A particle in a polyomino of 14 squares

A B · · ·
C D E F G
H I J K ·
L M · N ·

A to N are unit squares. Bound the lowest eigenvalue λ of the continuum −∇² in the lettered region, with ψ = 0 on its walls. Which shared edges matter most to the lower bound?

Bounds are rounded outwards (lower ones down, upper ones up). Gaps and losses come from the printed bounds.

Enlarging the region lowers λ, so the enclosing 5×4 box gives λ ≥ π²(1/25 + 1/16) ≥ 1.011. Rounding it into a disc of the same area 14 also lowers it (Faber–Krahn), so λ ≥ 2.4048²π/14 ≥ 1.297. Along a wall-to-wall chord of length ℓ, the kinetic energy is at least π²/ℓ² per unit probability. Summed over the axis-parallel chords through a point, 1/ℓ² is 1/25 + 1/16 = 41/400 in C and D; 1/16 + 1/16 = 1/8 in H and I; 1/25 + 1/9 = 34/225 in F; 1/16 + 1/9 = 25/144 in K; 1/25 + 1/4 = 29/100 in E; 1/16 + 1/4 = 5/16 in A, B, J, L and M; and no less in G and N. So λ ≥ 41π²/400 ≥ 1.011.

The inscribed 2×4 rectangle ABCDHILM gives λ ≤ 5π²/16 ≤ 3.085. A better trial state mixes the normalized ground states of two rectangles, each extended by zero: u₁ on ABCDHILM (2×4, level 3.085) and u₂ on CDEFHIJK (4×2, level 3.085). Where they overlap, (∫uᵢuⱼ, ∫∇uᵢ·∇uⱼ) is (0.509, 0.629) for u₁u₂. These are rounded to the safe side, and ψ = u₁ + u₂ has ∫ψ² ≥ 3.018 and ∫|∇ψ|² ≤ 7.428, so λ ≤ 2.462.

Hersch's method gives each shared edge its own number p, and adds p∫ψ² over that edge to the energy on one side and −p∫ψ² on the other, which changes nothing in total. Each square then separates into intervals with these Robin coefficients at their ends (∞ at walls), and λ is at least the lowest square's level. The table gives each interval's two coefficients and its ground state, with rounded constants and coordinates measured within the square, and adds up the exact levels, each rounded down.

square | x ends: ground state | y ends: ground state | level ≥
A | (∞, −0.49): sin(1.18x) | (−0.78, ∞): sin(0.795(1−y)) | 1.382 + 0.631 = 2.013
B | (0.49, ∞): sin(1.83(1−x)) | (−1.41, ∞): sinh(1.16(1−y)) | 3.356 − 1.336 = 2.020
C | (∞, −0.48): sin(1.19x) | (0, 0.78): cos(0.783y) | 1.407 + 0.613 = 2.020
D | (0.48, 0.71): cos(1.04x − 0.43) | (0, 1.41): cos(0.969y) | 1.071 + 0.938 = 2.009
E | (−0.71, 1.01): sinh(0.616(1−x) + 0.71) | (−0.03, ∞): sin(1.55(1−y)) | −0.381 + 2.407 = 2.026
F | (−1.01, 2.82): sinh(0.811(1−x) + 0.30) | (0.11, ∞): sin(1.64(1−y)) | −0.658 + 2.682 = 2.024
G | (−2.82, ∞): sinh(2.80(1−x)) | (∞, ∞): sin(πy) | −7.836 + 9.869 = 2.033
H | (∞, −0.48): sin(1.19x) | (0.78, 0): cos(0.783(1−y)) | 1.407 + 0.613 = 2.020
I | (0.48, 0.71): cos(1.04x − 0.43) | (1.41, 0): cos(0.969(1−y)) | 1.071 + 0.938 = 2.009
J | (−0.71, 0.71): exp(−0.71x) | (∞, 0.03): sin(1.59y) | −0.505 + 2.527 = 2.022
K | (−0.71, ∞): sin(0.906(1−x)) | (2.82, −0.11): sin(1.10y + 0.37) | 0.821 + 1.208 = 2.029
L | (∞, −0.49): sin(1.18x) | (∞, −0.78): sin(0.795y) | 1.382 + 0.631 = 2.013
M | (0.49, ∞): sin(1.83(1−x)) | (∞, −1.41): sinh(1.16y) | 3.356 − 1.336 = 2.020
N | (∞, ∞): sin(πx) | (∞, −2.82): sinh(2.80y) | 9.869 − 7.836 = 2.033

Hence λ ≥ 2.009, set by D and I. Subdividing tightens this. Each row below uses the optimal p on its grid for the lower bound, and Rayleigh–Ritz with piecewise biquadratic functions for the upper one. Graded parts grow as 1:3:5:… from both ends.

parts per side | numbers p | functions | lower | upper | gap/upper | time
1 | 18 | 37 | 2.016 | 2.188 | 7.9% | 6 ms
2 equal | 92 | 185 | 2.078 | 2.167 | 4.1% | 20 ms
4 equal | 408 | 817 | 2.118 | 2.160 | 1.9% | 40 ms
8 equal | 1712 | 3425 | 2.138 | 2.157 | 0.88% | 0.2 s
8 graded | 1712 | 3425 | 2.1457 | 2.1552 | 0.44% | 0.2 s
16 graded | 7008 | 14017 | 2.1521 | 2.1549 | 0.13% | 1.1 s

The certificate's 2.009 closes 83% of the gap between Faber–Krahn's 1.297 and the upper bound 2.1549.

The undivided squares give 2.016 with optimal p. Here one edge at a time is held at p = 0, a plain Neumann cut, and the others are re-optimized.

edge | size of its best p | λ ≥ | loss
B–D | 1.41 | 1.770 | 0.246
I–M | 1.41 | 1.771 | 0.245
I–J | 0.72 | 1.878 | 0.138
D–E | 0.71 | 1.879 | 0.137
C–D or H–I | 0.48 | 1.941 | 0.075
E–F | 1.01 | 1.974 | 0.042
H–L or A–C | 0.78 | 1.978 | 0.038
K–N | 2.82 | 1.985 | 0.031
J–K | 0.72 | 1.987 | 0.029
F–G | 2.82 | 2.001 | 0.015
A–B or L–M | 0.49 | 2.003 | 0.013
F–K | 0.11 | 2.016 | <0.001
E–J | 0.03 | 2.016 | <0.001
D–I | 0.002 | 2.016 | <0.001

No other edge costs more than the last row. The largest p, 2.82 at F–G (tied with one other), isn't the most needed: its two squares hold 1.3% of the best trial state, and those of B–D hold 28%.